When does the finite-range well √r first bind in two dimensions, |m| = 1? Pointwise and averaged bounds

Take H = −∇² − g v(r) (ħ = 1, mass ½) in the continuum in two dimensions, with v(r) = √r for r < 1 and v = 0 beyond. Bound states with |m| = 1 appear at g = g₁, g₂, …. Write the radial function at zero energy as r f, and bound g₁ by iterating from f₀ = 1. Compare the start 1 − 2r/3, and the case of |m| = 2.

Bounds are rounded outwards (lower ones down, upper ones up), and Temple's parameter ρ is rounded down. Errors and gaps come from the printed numbers.

Let h = Gf be the bounded solution of −h″ − 3h′/r = v f on r ≤ 1 with h′(1) = −2h(1), which joins on to the radial function 1/r outside. G has a positive kernel and eigenvalues 1/gⱼ, so g₁ lies between the extremes of f/Gf for any positive f (Collatz–Wielandt). Put fₙ₊₁ = Gfₙ.

v f₀ = √r
f₁ = 1/5 − 4r^(5/2)/45
f₀/f₁ has its minimum 1/(1/5) = 5 at r = 0, and has its maximum 1/(1/9) = 9 at r = 1.
v f₁ = √r/5 − 4r³/45
f₂ = 7/225 − 4r^(5/2)/225 + 4r⁵/1575
f₁/f₂ has its minimum (1/5)/(7/225) = 45/7 ≈ 6.4286 at r = 0, and has its maximum (1/9)/(1/63) = 7 at r = 1.
v f₂ = 7√r/225 − 4r³/225 + 4r^(11/2)/1575
f₃ = 109/23625 − 28r^(5/2)/10125 + 4r⁵/7875 − 16r^(15/2)/448875
f₂/f₃ has its minimum (7/225)/(109/23625) = 735/109 ≈ 6.7431 at r = 0, and has its maximum (1/63)/(25/10773) = 171/25 = 6.84 at r = 1. Then f₄ is found in the same way, but not written out.

G is symmetric, so aᵢ₊ⱼ = ∫₀¹ r³ v fᵢ fⱼ dr depends only on i + j, and each aₖ/aₖ₊₁ is a Rayleigh quotient above g₁.
a₀ = 2/9 ≈ 0.2222222
a₁ = 2/45 − 4/315 = 2/63 ≈ 0.03174603, a₀/a₁ = 7
a₂ = 14/2025 − 4/1575 + 8/29925 = 50/10773 ≈ 0.004641233, a₁/a₂ = 171/25 = 6.84
a₃ = 218/212625 − 4/10125 + 8/149625 − 4/1346625 = 22/32319 ≈ 0.0006807141, a₂/a₃ = 75/11 ≈ 6.818182
a₄ = 9134/60598125 − 436/7441875 + 8/961875 − 4/6733125 + 4/195260625 = 1966/19682271 ≈ 0.00009988685, a₃/a₄ = 6699/983 ≈ 6.814852

Temple's inequality needs a number ρ ≤ g₂. Here Tr G = ∫₀¹ r v dr/2 = 1/5 = 0.2, so g₁ ≤ a₁/a₂ ≤ 6.84 gives g₂ ≥ 1/(1/5 − 1/6.84) ≥ 18.5. With ρ = 18.5, g₁ ≥ (ρaₖ₊₁ − aₖ)/(ρaₖ₊₂ − aₖ₊₁) if the numerator is positive, and k = 0 gives about 0.365079/0.0541168. The row for fₙ gives the extremes of fₙ₋₁/fₙ, and then Temple's lower and Rayleigh's upper bound from the unrounded moments up to a₂ₙ, each pair with its relative gap.

iterate | least ratio | greatest | gap/g₁ | Temple | Rayleigh | gap/g₁
f₁ | 5.00 | 9.00 | 59% | 6.746 | 6.840 | 1.4%
f₂ | 6.42 | 7.00 | 8.5% | 6.8129 | 6.81486 | 0.029%
f₃ | 6.743 | 6.840 | 1.4% | 6.814193 | 6.814243 | 0.00073%
f₄ | 6.802 | 6.8182 | 0.24% | 6.81422542 | 6.81422670 | 0.000019%

A validated node count gives 6.814226273 < g₁ < 6.814226274, and g₂ ≈ 42.31. Measured from the middle of that interval, the last step divided the least ratio's error by 5.8 and Rayleigh's by 39. Knowing g₂ ≥ 42.3 would raise Temple's bound at f₂ to 6.814213, and cut its error from 0.019% to 0.00019%.

Starting instead from f₀ = 1 − 2r/3:
v f₀ = √r − 2r^(3/2)/3
f₁ = 11/105 − 4r^(5/2)/45 + 8r^(7/2)/231
f₀/f₁ has its minimum (1/3)/(5/99) = 33/5 = 6.6 at r = 1, and has its maximum 1/(11/105) = 105/11 ≈ 9.5455 at r = 0.
v f₁ = 11√r/105 − 4r³/45 + 8r⁴/231
f₂ = 37/2475 − 44r^(5/2)/4725 + 4r⁵/1575 − r⁶/1386
f₁/f₂ has its minimum (5/99)/(31/4158) = 210/31 ≈ 6.7742 at r = 1, and has its maximum (11/105)/(37/2475) = 1815/259 ≈ 7.0077 at r = 0.
a₀ = 2/9 − 8/33 + 8/117 = 62/1287 ≈ 0.04817405
a₁ = 22/945 − 4/315 − 4/315 + 122/10395 − 16/6237 = 4/567 ≈ 0.007054674, a₀/a₁ = 1953/286 ≈ 6.828671
a₂ = 74/22275 − 148/81675 − 44/33075 + 11/14175 + 8/29925 − 251/1091475 + 2/47817 = 217204/209868813 ≈ 0.001034951, a₁/a₂ = 370139/54301 ≈ 6.816431
So a₁/a₂ gives g₁ ≤ 6.8165, an error of 0.033% instead of 0.38%, and f₁/f₂ lies between 6.774 and 7.01, a gap of 3.5% instead of 8.5%.

For |m| = 2, the radial function is r²f, −h″ − 5h′/r = v f with h′(1) = −4h(1), and aᵢ₊ⱼ = ∫₀¹ r⁵ v fᵢ fⱼ dr. From f₀ = 1:
v f₀ = √r
f₁ = 1/10 − 4r^(5/2)/65
f₀/f₁ has its minimum 1/(1/10) = 10 at r = 0, and has its maximum 1/(1/26) = 26 at r = 1.
v f₁ = √r/10 − 4r³/65
f₂ = 9/1300 − 2r^(5/2)/325 + 4r⁵/2925
f₁/f₂ has its minimum (1/10)/(9/1300) = 130/9 ≈ 14.444 at r = 0, and has its maximum (1/26)/(1/468) = 18 at r = 1.
a₀ = 2/13 ≈ 0.1538462
a₁ = 1/65 − 4/585 = 1/117 ≈ 0.008547009, a₀/a₁ = 18
a₂ = 9/8450 − 2/2925 + 8/67275 = 35/69966 ≈ 0.0005002430, a₁/a₂ = 598/35 ≈ 17.08571
a₃ = 151/2281500 − 1/21125 + 4/336375 − 8/7063875 = 29/979524 ≈ 0.00002960622, a₂/a₃ = 490/29 ≈ 16.89655
a₄ = 27161/6821685000 − 151/51333750 + 2/2429375 − 4/35319375 + 8/1165539375 = 13289/7563884328 ≈ 1.756902×10⁻⁶, a₃/a₄ = 223938/13289 ≈ 16.85138
Tr G = 1/10 = 0.1 and g₁ ≤ a₁/a₂ ≤ 17.09 allow ρ = 24.1. Temple's quotient at f₂ is about 0.000213267/0.0000127351, so the moments give 16.746 ≤ g₁ ≤ 16.852, while f₁/f₂ lies between 14.4 and 18.0. These gaps are 0.63% and 21% of the node count's g₁ ≈ 16.84.